Local energies for Rydberg atoms with blockade on the complete bipartite graph of 3 + 4 sites

The bonds ⟨ij⟩ are 1–4, 1–5, 1–6, 1–7, 2–4, 2–5, 2–6, 2–7, 3–4, 3–5, 3–6, 3–7. Each atom is 0 or 1 (excited, at energy δ), and bonded atoms are never both excited. Each allowed flip has amplitude −g. Enclose the lowest eigenvalue E₀ for
  (a) g = 3; δ = −2 on sites 1, 2, 3 and 0 elsewhere
  (b) g = 1; δ = 2

Bounds are rounded outwards (lower ones down, upper ones up). Percentages come from the rounded numbers as printed.

(a) No off-diagonal element is positive, so by Perron–Frobenius some ground state is nonnegative and has every symmetry. Up to the site permutations (4 5 6 7), (1 2), (1 3) and (4 5), the amplitudes (with their weights) are ψ₁ on 0000000 (1), ψ₂ on 1000000 (3), ψ₃ on 0001000 (4), ψ₄ on 1100000 (3), ψ₅ on 0001100 (6), ψ₆ on 1110000 (1), ψ₇ on 0001110 (4), ψ₈ on 0001111 (1). The weight w counts the configurations that share an amplitude. H is symmetric for the squared norm Σ wψ², and ⟨H⟩ = Σ wψ(Hψ)/Σ wψ². On the amplitudes, H acts as
  (Hψ)₁ = −9ψ₂ − 12ψ₃
  (Hψ)₂ = −3ψ₁ − 2ψ₂ − 6ψ₄
  (Hψ)₃ = −3ψ₁ − 9ψ₅
  (Hψ)₄ = −6ψ₂ − 4ψ₄ − 3ψ₆
  (Hψ)₅ = −6ψ₃ − 6ψ₇
  (Hψ)₆ = −9ψ₄ − 6ψ₆
  (Hψ)₇ = −9ψ₅ − 3ψ₈
  (Hψ)₈ = −12ψ₇
The row sums are −21, −11, −12, −13, −12, −15, −12, −12, so E₀ ≥ −21 (Gershgorin).

For any positive ψ, the lowest level is a weighted average of the entry-by-entry ratios Hψ/ψ, as the overlap of ψ with that nonnegative ground state shows. So the least ratio is a lower bound (Barta), while ⟨H⟩ is an upper bound. ψ = (5, 3, 3, 3, 3, 4, 3, 3) gives Hψ = (−63, −39, −42, −42, −36, −51, −36, −36), with ratios −12.6, −13, −14, −14, −12, −12.75, −12, −12. The least gives E₀ ≥ −14, and ⟨H⟩ = (−315 − 351 − 504 − 378 − 648 − 204 − 432 − 108)/(25 + 27 + 36 + 27 + 54 + 16 + 36 + 9) = −294/23 ≤ −12.7826.

ψ = (20, 14, 11, 16, 9, 20, 8, 8) gives Hψ = (−258, −184, −141, −208, −114, −264, −105, −96), with ratios of about −12.9, −13.14, −12.82, −13, −12.67, −13.2, −13.125, −12. The least gives E₀ ≥ −66/5 = −13.2, and ⟨H⟩ = (−5160 − 7728 − 6204 − 9984 − 6156 − 5280 − 3360 − 768)/(400 + 588 + 484 + 768 + 486 + 400 + 256 + 64) ≤ −12.9541.

Hence −13.2 ≤ E₀ ≤ −12.9541, a gap of 3.5% of the trial energy's depth below the best unsymmetrized configuration (at −6). Numerically (uncertified) E₀ ≈ −12.9712, so the lower bound has 93% of the slack.

(b) Now
  (Hψ)₁ = −3ψ₂ − 4ψ₃
  (Hψ)₂ = −ψ₁ + 2ψ₂ − 2ψ₄
  (Hψ)₃ = −ψ₁ + 2ψ₃ − 3ψ₅
  (Hψ)₄ = −2ψ₂ + 4ψ₄ − ψ₆
  (Hψ)₅ = −2ψ₃ + 4ψ₅ − 2ψ₇
  (Hψ)₆ = −3ψ₄ + 6ψ₆
  (Hψ)₇ = −3ψ₅ + 6ψ₇ − ψ₈
  (Hψ)₈ = −4ψ₇ + 8ψ₈
The row sums are −7, −1, −2, 1, 0, 3, 2, 4, so E₀ ≥ −7.

ψ = (6, 2, 2, 1, 1, 1, 1, 1) gives Hψ = (−14, −4, −5, −1, −2, 3, 2, 4), with ratios of about −2.33, −2, −2.5, −1, −2, 3, 2, 4. The least gives E₀ ≥ −5/2 = −2.5, and ⟨H⟩ = (−84 − 24 − 40 − 3 − 12 + 3 + 8 + 4)/(36 + 12 + 16 + 3 + 6 + 1 + 4 + 1) = −148/79 ≤ −1.8734.

ψ = (15, 5, 5, 2, 2, 1, 1, 1) gives Hψ = (−35, −9, −11, −3, −4, 0, −1, 4), with ratios of about −2.33, −1.8, −2.2, −1.5, −2, 0, −1, 4. The least gives E₀ ≥ −7/3 ≥ −2.3334, and ⟨H⟩ = (−525 − 135 − 220 − 18 − 48 − 4 + 4)/(225 + 75 + 100 + 12 + 24 + 1 + 4 + 1) = −473/221 ≤ −2.1402.

Hence −2.3334 ≤ E₀ ≤ −2.1402, a gap of 9.0% of the trial energy's depth below the best unsymmetrized configuration (at 0). Numerically E₀ ≈ −2.1698, so the lower bound has 85% of the slack.